The spinless Salpeter equation for two quarks of mass 0.25 GeV in the logarithmic potential

In the continuum in three dimensions (ħ = c = 1, r in GeV⁻¹), H = 2√(p² + 0.0625) + V(r), with V = 0.75 ln r. Bound the lowest level E for ℓ = 0, 1 and 2. Gaps are relative to the kinetic energy, without the rest mass.

Bounds are rounded outwards (lower ones down, upper ones up). Gaps and other percentages come from the printed numbers.

Two local substitutes for the root give lower bounds. One is Herbst's inequality, which in the sector ℓ is |p| ≥ C/r with C = 2Γ(ℓ/2 + 1)²/Γ(ℓ/2 + ½)². It's applied after √(p² + 0.0625) ≥ s|p| + 0.25√(1 − s²) for any s in [0, 1]. The other uses that the square root is operator monotone: for any φ(r), 0.0625 + p² ≥ M = 0.0625 + φ′ + (2ℓ + 2)φ/r − φ², so H ≥ V + 2√M if M ≥ 0. From above, the root lies below each tangent (0.0625 + p² + μ²)/(2μ), which gives a Schrödinger operator, and Ritz's method can take it exactly in momentum space. All bounds are proved in interval arithmetic. Brackets show the gap to the best bound on the other side.

For ℓ = 0, where the kinetic energy is about 0.530 (uncertified):
- With C = 2/π and s = 0.87, V + 1.74C/r ≥ 1.0424, with its minimum at r ≈ 1.5, and the mass adds about 0.2465, so E ≥ 1.288 (79%).
- φ = 5/(10 + r) gives M = 0.0625 + 10/(r(10 + r)) − 30/(10 + r)² and E ≥ 1.557 (28%), tightest at r ≈ 2.3.
- φ = 9.2/(10 + r) − 1.543/(2 + r) gives M = 0.0625 − 3.086/(r(2 + r)) + 18.4/(r(10 + r)) − 0.837849/(2 + r)² + 28.3912/((10 + r)(2 + r)) − 93.84/(10 + r)² and E ≥ 1.664 (7.9%), tightest at r ≈ 0.59 and 3.2.
- The best φ solves a Klein–Gordon problem: a validated node count shows 0.0625 + p² ≥ max(1.673 − V, 0)²/4, so E ≥ 1.673 (6.2%).
- The nonrelativistic tangent μ = 0.25 adds 0.5 to the level of p²/0.25 + V, at most 1.4110, so E ≤ 1.911 (45%).
- The tangent μ = 0.5 adds 0.625 to the level of p²/0.5 + V, at most 1.1511, so E ≤ 1.777 (20%).
- The radial function e^(−0.51r) has ⟨V⟩ ≈ 0.6772 and ⟨p²⟩ = 0.2601, so Jensen's inequality would put its kinetic term below 1.1360. Its momentum density, ∝ p²/(p² + 0.2601)⁴, gives about 1.0289, so E ≤ 1.707 (6.4%).
- Polynomials of 4, 6 and 8 terms times e^(−0.8r) give E ≤ 1.70590, 1.70574 and 1.70574 (2.7 s).
So 1.673 ≤ E ≤ 1.70574, a gap of 6.2%. The last Ritz step gained under 0.1% of that.

For ℓ = 1, where the kinetic energy is about 0.519 (uncertified):
- With C = π/2 and s = 0.87, V + 1.74C/r ≥ 1.7198, with its minimum at r ≈ 3.6, and the mass adds about 0.2465, so E ≥ 1.966 (41%).
- φ = 10/(20 + r) gives M = 0.0625 + 40/(r(20 + r)) − 110/(20 + r)² and E ≥ 2.111 (13%), tightest at r ≈ 4.4.
- φ = 21/(20 + r) − 4.252/(5 + r) gives M = 0.0625 − 17.008/(r(5 + r)) + 84/(r(20 + r)) − 13.827504/(5 + r)² + 178.584/((20 + r)(5 + r)) − 462/(20 + r)² and E ≥ 2.168 (2.4%), tightest at r ≈ 2.2 and 5.9.
- The best φ gives E ≥ 2.170 (2.0%).
- The nonrelativistic tangent μ = 0.25 adds 0.5 to the level of p²/0.25 + V, at most 1.8586, so E ≤ 2.359 (36%).
- The tangent μ = 0.5 adds 0.625 to the level of p²/0.5 + V, at most 1.5987, so E ≤ 2.224 (10%).
- The radial function r e^(−0.48r) has ⟨V⟩ ≈ 1.1602 and ⟨p²⟩ = 0.2304, so Jensen's inequality would put its kinetic term below 1.0825. Its momentum density, ∝ p⁴/(p² + 0.2304)⁶, gives about 1.0207, so E ≤ 2.181 (2.1%).
- Polynomials of 4, 6 and 8 terms times r e^(−0.5r) give E ≤ 2.18052, 2.18050 and 2.18050 (2.9 s).
So 2.170 ≤ E ≤ 2.18050, a gap of 2.0%. The last Ritz step gained under 0.1% of that.

For ℓ = 2, where the kinetic energy is about 0.514 (uncertified):
- With C = 8/π and s = 0.87, V + 1.74C/r ≥ 2.0822, with its minimum at r ≈ 5.9, and the mass adds about 0.2465, so E ≥ 2.328 (28%).
- φ = 11/(20 + r) gives M = 0.0625 + 66/(r(20 + r)) − 132/(20 + r)² and E ≥ 2.419 (10%), tightest at r ≈ 6.6.
- φ = 39/(20 + r) − 17.455/(10 + r) gives M = 0.0625 − 104.73/(r(10 + r)) + 234/(r(20 + r)) − 287.222025/(10 + r)² + 1361.49/((10 + r)(20 + r)) − 1560/(20 + r)² and E ≥ 2.4649 (1.3%), tightest at r ≈ 3.3 and 8.2.
- The best φ gives E ≥ 2.4668 (0.95%).
- The nonrelativistic tangent μ = 0.25 adds 0.5 to the level of p²/0.25 + V, at most 2.13773, so E ≤ 2.6378 (33%).
- The tangent μ = 0.5 adds 0.625 to the level of p²/0.5 + V, at most 1.87780, so E ≤ 2.5028 (7.0%).
- The radial function r² e^(−0.47r) has ⟨V⟩ ≈ 1.45099 and ⟨p²⟩ = 0.2209, so Jensen's inequality would put its kinetic term below 1.06471. Its momentum density, ∝ p⁶/(p² + 0.2209)⁸, gives about 1.02112, so E ≤ 2.4722 (1.1%).
- Polynomials of 4, 6 and 8 terms times r² e^(−0.5r) give E ≤ 2.471679, 2.471675 and 2.471675 (2.9 s).
So 2.4668 ≤ E ≤ 2.471675, a gap of 0.95%. The last Ritz step gained under 0.1% of that.

The step from ℓ = 0 to ℓ = 1 is therefore between 0.464 and 0.508 GeV.